Weighted clusters for the spin-1/2 ring-exchange model on a bond-depleted body-centred cubic lattice, J = (0.5, 1, 1), K = 0.05

Spins 1/2 sit on an infinite body-centred cubic lattice with 1/8 of its bonds removed. Its 3D cell has four sites (A1, A2, B1, B2), and A2(−1,0,0) is A2 shifted by (−1,0,0) cells. Each cell's 14 bonds form three symmetry classes:
class 1, J₁ = 0.5: A1–A2, A1–A2(−1,0,0), A1–A2(0,1,0), A1–A2(−1,1,0) (making sheets)
class 2, J₂ = 1: B1–B2, B1–B2(1,0,0) (making chains)
class 3, J₃ = 1: A1–B1, A1–B1(−1,0,0), A1–B2(0,0,−1), A1–B2(1,0,−1), A2–B1(0,−1,−1), A2–B1(1,−1,−1), A2–B2, A2–B2(1,0,0) (making sheets)
H = Σ J Sᵢ·Sⱼ + K Σ R counts each bond once, with K = 0.05 and ħ = 1. Each cell has a term R on the rings A1–A2(−1,1,0)–A1(0,1,0)–A2(0,1,0) and A1–A2–A1(1,0,0)–A2(0,1,0). It is the cyclic permutation of the four spins plus its inverse. Bound the ground-state energy per site, e.

Bounds are rounded outwards (lower ones down, upper ones up). Unless stated otherwise, gaps and percentages come from the printed numbers.

Let c₁, c₂, c₃ be the means of ⟨S·S⟩ over each class and r that of ⟨R⟩ over the rings. Then e = 0.5 c₁ + 0.5 c₂ + 2c₃ + 0.025 r. One bond has S·S = −3/4, 1/4 at total spin 0, 1, with levels −0.375, 0.125 in class 1; −0.75, 0.25 in classes 2 and 3. R lies between −2 and 2. Term by term, e ≥ −0.375 − (5/2) × 0.75 − (1/2) × 0.1 = −2.3000.

Any state bounds e from above. These repeat a unit along the given cell vectors, perhaps with commuting or disjoint gates on top, so that interval arithmetic can evaluate them on the infinite lattice.
optimized unit | repeated by | e ≤
eight unentangled spins | (1,0,0) (1,−1,−2) (0,1,0) | −0.75 + 10⁻⁶
one 16-site cluster | (1,1,0) (1,−1,0) (1,−1,−2) | −0.8301
one 16-site cluster joined by four 4-site gates | (1,1,0) (1,−1,0) (1,−1,−2) | −0.8739

For Anderson's cluster bound, spread one cell's total couplings, 2 for c₁, 2 for c₂, 8 for c₃ and 0.1 for r, over the matching terms in a cluster, to make an operator W. Averaged over its symmetry copies, ⟨W⟩ = 4e in the ground state, so e ≥ λ/4 for its lowest eigenvalue λ. The weights can be tuned, and other terms added with weights that cancel over equivalent places, since neither changes that average. These are five of 38 clusters tried with tuned weights, each the best trade-off of bound and simplicity in its size range, except IV, picked as a weaker contrast:
I, a class-3 bond with six of its twelve neighbours: A1, B1, A1(1,0,0), A2, A2(0,1,0), B2, B1(−1,0,0), B2(1,0,−1)
II, a class-3 bond with eight of its twelve neighbours: A1, B1, A1(1,0,0), A2, A2(0,1,0), B2, B1(−1,0,0), A2(−1,1,1), B2(1,0,−1), B2(1,0,0)
III, a class-3 bond with ten of its twelve neighbours and one further site: A1, B1, A1(1,0,0), A2, A2(0,1,0), B2, B1(−1,0,0), A2(−1,0,0), A2(−1,1,1), B2(1,0,−1), B2(1,0,0), A1(0,0,1), B2(0,0,−1)
IV, B1 with its six neighbours and six further sites: B1, B2, B2(1,0,0), A2, A1(0,0,1), B1(1,0,0), B1(−1,0,0), A1, A1(1,0,0), A2(0,1,1), A2(−1,1,1), A2(0,1,0), A1(0,1,1)
V, a class-3 square with ten of its 18 neighbours and two further sites: A1, B1, A1(1,0,0), B2(1,0,−1), A2, A2(0,1,0), B2, B1(0,0,−1), B2(1,0,0), B1(1,0,−1), A1(0,0,1), A1(1,0,−1), A2(0,0,−1), A2(1,0,−1), A2(0,1,1), A2(−1,1,1)

The table has certified lower bounds on e, with the number of free weights in brackets. The gap is from a row's best bound to the best trial state's energy, relative to 0.8802, that state's depth below the infinite-temperature energy 0.00625.
cluster | sites | bonds by class | equal weights | tuned weights | added pair terms | added four-site terms | gap | seconds
I | 8 | 4+2+6 | −1.1509 | −1.1056 (9) | −1.0983 (13) | −1.0979 (45) | 25% | 0.4
II | 10 | 4+3+9 | −1.1368 | −1.0541 (13) | −1.0534 (24) | not run | 20% | 0.8
III | 13 | 6+3+13 | −1.0485 | −0.9945 (19) | −0.9799 (51) | not run | 12% | 24
IV | 13 | 8+4+12 | −1.0801 | −1.0100 (4) | −1.0076 (9) | not run | 15% | 1
V | 16 | 8+4+16 | −1.0441 | −0.9952 (4) | −0.9871 (11) | not run | 13% | 25
On III, tuned weights close 31% of the gap from −1.0485 and added pair terms 8.4%. The 13 sites of III beat the 16 of V by 0.0072.

Number the sites of V from 1 to 16. Each row's terms share its weight evenly.
for | terms | equal weight | mean in a ground state of that W | tuned weight
c₁ | 1–5, 1–6, 3–5, 3–6 | 1 | −0.259 | 1.9
c₁ | 11–15, 11–16, 12–13, 12–14 | 1 | −0.312 | 0.1
c₂ | 2–7, 2–9, 4–8, 4–10 | 2 | −0.296 | 2
c₃ | 1–2, 1–4, 2–3, 3–4 | 2 | −0.309 | 4.1
c₃ | 2–15, 2–16, 4–13, 4–14 | 2 | −0.352 | 3.1
c₃ | 5–7, 5–9, 6–8, 6–10 | 2 | −0.423 | 0.7
c₃ | 7–11, 8–12, 9–11, 10–12 | 2 | −0.409 | 0.1
r | 1–5–3–6 | 0.1 | −0.240 | 0.1
Equal weights let c₃ be −0.423 on 5–7 but −0.309 on the equivalent 1–2. Tuning gives these two terms the weights 0.18 and 1.0, and both means become −0.344 in a mixture of the tuned W's lowest states. For total Sᶻ = 0, 1, 2, 3, 4, W's lowest levels are −3.9812, −3.9812, −3.9812, −3.9328, −3.8723, and no other sector goes below the least of them. With these rounded weights, interval Cholesky factorization proves W ≥ −3.9812, so e ≥ −0.9953. The table's −0.9952 comes from a separate certificate, with the weights tuned to seven decimals.

That optimum still tells apart operators that the lattice makes equivalent. Added terms equalize the sets (a), (b) and (c) in turn, each the best of up to four tried, using five of the seven further free weights.
set | added terms | mean just before its turn | weight
(a) | S·S on 1–7, 1–8, 3–9, 3–10 | 0.221 | −1.66
(a) | S·S on 2–5, 4–6 | 0.232 | 0.5
(a) | S·S on 2–11, 4–12 | 0.228 | −0.54
(a) | S·S on 7–16, 8–13, 9–15, 10–14 | 0.244 | 1.7
(b) | S·S on 1–13, 1–16, 3–14, 3–15 | 0.216 | −0.39
(b) | S·S on 5–11, 6–12 | 0.229 | 0.39
(c) | S·S on 1–11, 1–12, 3–11, 3–12 | −0.226 | −0.26
(c) | S·S on 5–15, 5–16, 6–13, 6–14 | −0.217 | 0.26
The eight earlier weights are now 1.96, 0.04, 2, 4.4, 2.92, 0.47, 0.21, 0.1. With this rounding, W ≥ −3.9506, so e ≥ −0.9877, a gain of 0.0076. With unrounded weights, the three steps bring 88%, 9% and 4% of the gain (101% in all, owing to rounding). The table's −0.9871 comes from a separate certificate, with all eleven free weights tuned to seven decimals.

The best lower bound is the table's entry for III with added pair terms, whose certificate isn't printed. So −0.9799 ≤ e ≤ −0.8739, which is 0.1239 to 0.2299 below the unentangled state's −0.75. Diagonalizing 20 sites with periods (2,1,0) (2,−1,−1) (1,0,1) gives an uncertified −0.7037, which the upper bound rules out for the infinite lattice.
uncertified mean | optimum of cluster III | best trial state | difference × coefficient in e
c₁ | −0.2621 | −0.2285 | 0.0168
c₂ | −0.3247 | −0.2839 | 0.0204
c₃ | −0.3406 | −0.3089 | 0.0634
r | −0.2094 | −0.0002 | 0.0052
The last column adds up to 0.1058, which differs from cluster III's gap of 0.1060 owing to rounding.

Retuning cluster III, without added terms, at other values of K gives these bounds, beside its uncertified means:
K | e ≥ | c₁ | c₂ | c₃ | r
−0.55 | −1.2256 | −0.21 | −0.36 | −0.27 | 1.45
−0.35 | −1.0974 | −0.24 | −0.36 | −0.30 | 1.08
−0.15 | −1.0141 | −0.27 | −0.35 | −0.33 | 0.55
0.25 | −1.0492 | −0.25 | −0.35 | −0.32 | −0.85
0.45 | −1.1569 | −0.24 | −0.37 | −0.28 | −1.29
0.85 | −1.4620 | −0.24 | −0.38 | −0.22 | −1.69
Used as a trial state at another K, the original ground state has energy e + (0.5 r)(K − 0.05), which can't be below that row's bound. Since e ≤ −0.8739, K = 0.45 gives r ≥ (−1.1569 + 0.8739)/0.2 ≥ −1.415 and K = −0.35 gives r ≤ (−1.0974 + 0.8739)/(−0.2) ≤ 1.118.